Two-photon Rabi model with a Stark term: which of two sectors lies lower

A doublet (σz = ±1, σ₊ = σ₋† = |↑⟩⟨↓|) couples to an untruncated oscillator a. In units of a's quantum,
H = a†a + 0.1σz + 0.1σz a†a + 0.2(a² + a†²)(σ₊ + σ₋).
E₁ is the lowest energy among the states that H connects to |0,↓⟩ (no quanta), and E₂ the same for |1,↓⟩. Enclose E₂ − E₁.

Bounds are rounded outwards (lower ones down, upper ones up), and pivots are rounded down. Gaps come from the printed numbers.

First sector. a²σ₊ annihilates |0,↓⟩, and a†²σ₊ and a†²σ₋ alternately generate |0,↓⟩, |2,↑⟩, |4,↓⟩, |6,↑⟩, |8,↓⟩, …. In this chain d(n) = ⟨n|H|n⟩ and β(n) = ⟨n−1|H|n⟩², counting sites from 0.
|4j,↓⟩: d(2j) = 4j − 0.1 − 0.1(4j) = 3.6j − 0.1, β(2j) = 0.04(4j)(4j−1).
|4j+2,↑⟩: d(2j+1) = (4j+2) + 0.1 + 0.1(4j+2) = 4.4j + 2.3, β(2j+1) = 0.04(4j+2)(4j+1).
Thus d = −0.1, 2.3, 3.5, 6.7, 7.1, 11.1, 10.7, 15.5, … and β = 0, 0.08, 0.48, 1.2, 2.24, 3.6, 5.28, 7.28, ….

Second sector. a²σ₊ annihilates |1,↓⟩, and a†²σ₊ and a†²σ₋ alternately generate |1,↓⟩, |3,↑⟩, |5,↓⟩, |7,↑⟩, |9,↓⟩, ….
|4j+1,↓⟩: d(2j) = (4j+1) − 0.1 − 0.1(4j+1) = 3.6j + 0.8, β(2j) = 0.04(4j+1)(4j).
|4j+3,↑⟩: d(2j+1) = (4j+3) + 0.1 + 0.1(4j+3) = 4.4j + 3.4, β(2j+1) = 0.04(4j+3)(4j+2).
Thus d = 0.8, 3.4, 4.4, 7.8, 8, 12.2, 11.6, 16.6, … and β = 0, 0.24, 0.8, 1.68, 2.88, 4.4, 6.24, 8.4, ….

In the first sector, ψ = (50, −6, 1) has Σψ² = 2537 and Σdψ² = −250 + 82.8 + 3.5 = −163.7, and the links subtract 2(300√0.08 + 6√0.48) ≥ 178, so ⟨H⟩ ≤ (−163.7 − 178)/2537 ≤ −0.134. For any weight q > 0, a link can lower the energy by at most qψ(n)² + (β/q)ψ(n−1)², by a completed square. So H ≥ diag R, with R(n) = d(n) − q(n) − β(n+1)/q(n+1) and q(0) = 0. In the second sector, q(2j) = 0.64(4j+1) and q(2j+1) = 0.64(4j+3) give, for n ≥ 1,
R(2j) = 3.6j + 0.8 − 0.64(4j+1) − 0.0625(4j+2) = 0.79j + 0.035,
R(2j+1) = 4.4j + 3.4 − 0.64(4j+3) − 0.0625(4j+4) = 1.59j + 1.23.
Beyond site 3, R(n) ≥ R(4) = 1.615 ≥ x = 0.701, so there the pivots of H − x, eliminated inwards by p(n) = d(n) − x − β(n+1)/p(n+1), are at least q(n). From q(4) = 5.76, rounding down:
p(3): 7.099 − 2.88/5.76 → 6.599
p(2): 3.699 − 1.68/6.599 → 3.444
p(1): 2.699 − 0.8/3.444 → 2.466
p(0): 0.099 − 0.24/2.466 → 0.001
All are positive, so E₂ ≥ 0.701 > −0.134 ≥ E₁.

Conversely, for E₂, ψ = (20, −4, 1) has Σψ² = 417 and Σdψ² = 320 + 54.4 + 4.4 = 378.8, and the links subtract 2(80√0.24 + 4√0.8) ≥ 85.53, so ⟨H⟩ ≤ (378.8 − 85.53)/417 ≤ 0.704. For E₁, q(2j) = 0.8(4j) and q(2j+1) = 0.8(4j+2) give
R(2j) = 3.6j − 0.1 − 0.8(4j) − 0.05(4j+1) = 0.2j − 0.15,
R(2j+1) = 4.4j + 2.3 − 0.8(4j+2) − 0.05(4j+3) = j + 0.55.
Beyond site 3, R(n) ≥ R(4) = 0.25 ≥ x = −0.136, and from q(4) = 6.4:
p(3): 6.836 − 2.24/6.4 → 6.486
p(2): 3.636 − 1.2/6.486 → 3.45
p(1): 2.436 − 0.48/3.45 → 2.296
p(0): 0.036 − 0.08/2.296 → 0.001
Hence 0.835 ≤ E₂ − E₁ ≤ 0.704 + 0.136 = 0.84.

With more digits, and the two gaps' sum relative to the splitting of about 0.838:
last site kept | E₁ | E₂ | both gaps/splitting | decided | time
1 | [−0.1351, −0.1328] | [0.7019, 0.7108] | 0.013 | yes | 6 ms
2 | [−0.13489, −0.13474] | [0.70231, 0.70324] | 0.0013 | yes | 5 ms
3 | [−0.1348477, −0.1348419] | [0.702636, 0.702683] | 6.3e-5 | yes | 6 ms
So 0.837477 ≤ E₂ − E₁ ≤ 0.837531 from the last row, against 0.9 without the coupling. The last row's upper states have ⟨a†a⟩ ≈ 0.0324 and ⟨σz⟩ ≈ −0.970, against ⟨a†a⟩ ≈ 1.09 and ⟨σz⟩ ≈ −0.924 (uncertified).

With the couplings scaled by λ:
λ | E₂ − E₁
0.25 | [0.896, 0.897]
0.5 | [0.885, 0.886]
0.75 | [0.865, 0.866]
1 | [0.837, 0.838]
1.25 | [0.798, 0.799]
1.5 | [0.746, 0.747]
2 | [0.580, 0.581]